A massless particle in a rounded cone in two dimensions: local-energy bounds for a nonlocal operator

In the continuum in two dimensions (ħ = c = 1), H = |p| + V(r), where |p| = √(−∇²) and V = 25√(1 + r²). Bound the lowest level E for m = 0, |m| = 1 and |m| = 3. Gaps are relative to the kinetic energy.

Bounds are rounded outwards (lower ones down, upper ones up). Gaps come from the printed numbers.

Dividing out r^|m| turns each sector into the radial problem in D = 2 + 2|m| dimensions. The kernel of |p| is negative off the diagonal, so Barta's inequality survives: E ≥ inf L, with L = V + (|p|ψ)/ψ, for any positive ψ. Take ψ = z^h Q(z), with z = a²/(a² + r²), h = (D + 1)/2 and a polynomial Q. Since z^h is the Poisson kernel, |p| acts on it by a derivative in a, and further derivatives give |p|z^(h+j) = z^h Tⱼ(z)/a, with T₀ = 2hz − 1 and Tⱼ₊₁ = Tⱼ + [Tⱼ/2 − (1 − z)(hTⱼ + zTⱼ′)]/(h + j). For each number of terms, a is chosen anew and linear programs choose Q, which is rounded to integers, and interval arithmetic proves each infimum. The tables show L at a few radii, the Ritz upper bound from the same functions, and the gap between the two bounds.

For m = 0, D = 2, and the recursion starts with T₀ = −1 + 3z, T₁ = −1/3 − 2z + 5z², T₂ = −1/5 − 3z/5 − 3z² + 7z³ and T₃ = −1/7 − 12z/35 − 6z²/7 − 4z³ + 9z⁴.
- a = 0.5 and Q = 1 give L = V + (−2 + 6z) ≥ 28.5, tightest at r ≈ 0.32. This ψ has ⟨|p|⟩ = 2 and ⟨V⟩ ≈ 27.583.
- a = 0.4 and Q = 9 − 4z give L = V + (−115 + 525z − 300z²)/(6Q) ≥ 28.61, tightest at r ≈ 0.35.
- a = 0.8 and Q = 1 − 6z + 76z² give L = V + (−71 − 153z − 1290z² + 2660z³)/(4Q) ≥ 28.83, tightest at r ≈ 0.37.
- a = 0.8 and Q = 33 − 200z + 446z² − 158z³ give L = V + (−3461 + 29985z − 231270z² + 394170z³ − 149310z⁴)/(84Q) ≥ 28.946, tightest at r ≈ 0 and 0.34.
- a = 1 and Q = 19 − 298z + 2626z² − 7759z³ + 12247z⁴ − 4178z⁵ give L ≥ 28.95773, tightest at r ≈ 0 and 0.40.
terms | L(0.05) | L(0.15) | L(0.3) | L(0.6) | L(1.5) | lower | upper | gap | lower bound's time
1 | 28.97 | 28.78 | 28.51 | 29.61 | 43.67 | 28.5 | 29.583 | 42% | 6 ms
2 | 28.69 | 28.76 | 28.64 | 29.54 | 43.51 | 28.61 | 29.191 | 22% | 0.2 s
3 | 29.03 | 28.97 | 28.85 | 29.15 | 34.83 | 28.83 | 28.961 | 5.1% | 0.3 s
4 | 28.947 | 28.948 | 28.947 | 28.970 | 39.38 | 28.946 | 28.9601 | 0.54% | 0.3 s
6 | 28.95783 | 28.95835 | 28.95820 | 28.96073 | 29.713 | 28.95773 | 28.958608 | 0.034% | 0.4 s
With up to eight terms Ritz reaches 28.958604, which leaves a gap of 0.034% of the kinetic energy, itself about 2.59.

For |m| = 1, D = 4, and the recursion starts with T₀ = −1 + 5z, T₁ = −1/5 − 2z + 7z², T₂ = −3/35 − 3z/7 − 3z² + 9z³ and T₃ = −1/21 − 4z/21 − 2z²/3 − 4z³ + 11z⁴.
- a = 0.6 and Q = 1 give L = V + (−5 + 25z)/3 ≥ 31.02, tightest at r ≈ 0.38. This ψ has ⟨|p|⟩ = 10/3 and ⟨V⟩ ≈ 28.8666.
- a = 0.5 and Q = 2 − z give L = V + (−18 + 120z − 70z²)/(5Q) ≥ 31.11, tightest at r ≈ 0.41.
- a = 1 and Q = 2 − 7z + 7z² give L = V + (−6 + 105z − 350z² + 315z³)/(5Q) ≥ 31.39, tightest at r ≈ 0.15 and 0.66.
- a = 0.8 and Q = 14 − 99z + 234z² − 100z³ give L = V + (−997 + 19610z − 139475z² + 263130z³ − 115500z⁴)/(84Q) ≥ 31.501, tightest at r ≈ 0.48.
- a = 1.2 and Q = 148 − 1048z + 2198z² + 618z³ − 7141z⁴ + 7186z⁵ give L ≥ 31.5183, tightest at r ≈ 0.37.
terms | L(0.08) | L(0.25) | L(0.5) | L(1) | L(2.5) | lower | upper | gap | lower bound's time
1 | 31.60 | 31.20 | 31.20 | 35.89 | 66.10 | 31.02 | 32.200 | 28% | 4 ms
2 | 31.41 | 31.30 | 31.22 | 35.71 | 65.94 | 31.11 | 31.715 | 14% | 80 ms
3 | 31.40 | 31.40 | 31.42 | 34.06 | 67.77 | 31.39 | 31.586 | 4.6% | 0.2 s
4 | 31.509 | 31.526 | 31.502 | 31.529 | 67.00 | 31.501 | 31.5232 | 0.52% | 0.3 s
6 | 31.5266 | 31.5205 | 31.5199 | 31.5894 | 66.46 | 31.5183 | 31.52094 | 0.062% | 0.5 s
With up to eight terms Ritz reaches 31.52093, which leaves a gap of 0.062% of the kinetic energy, itself about 4.26.

For |m| = 3, D = 8, and the recursion starts with T₀ = −1 + 9z, T₁ = −1/9 − 2z + 11z² and T₂ = −1/33 − 3z/11 − 3z² + 13z³.
- a = 0.6 and Q = 1 give L = V + (−5 + 45z)/3 ≥ 34.98, tightest at r ≈ 0.59. This ψ has ⟨|p|⟩ = 20/3 and ⟨V⟩ ≈ 29.0175.
- a = 0.8 and Q = 1 + 3716z give L = V + (−18625 − 334035z + 1839420z²)/(36Q) ≥ 35.14, tightest at r ≈ 0.51.
- a = 1 and Q = 15 − 65z + 77z² give L = V + (−91 + 2196z − 8514z² + 9009z³)/(9Q) ≥ 35.455, tightest at r ≈ 0.51.
- With four terms the search removed under 15% of the error, so no bound is listed.
terms | L(0.1) | L(0.3) | L(0.6) | L(1.2) | L(3) | lower | upper | gap | lower bound's time
1 | 38.05 | 36.43 | 34.99 | 40.38 | 77.97 | 34.98 | 35.685 | 10% | 4 ms
2 | 36.02 | 35.50 | 35.24 | 40.33 | 75.39 | 35.14 | 35.540 | 5.9% | 0.1 s
3 | 35.676 | 35.541 | 35.467 | 38.974 | 79.69 | 35.455 | 35.5358 | 1.2% | 0.2 s
With up to eight terms Ritz reaches 35.5036, which leaves a gap of 0.71% of the kinetic energy, itself about 6.81.

The step from m = 0 to |m| = 1 is between 2.5596 and 2.5632.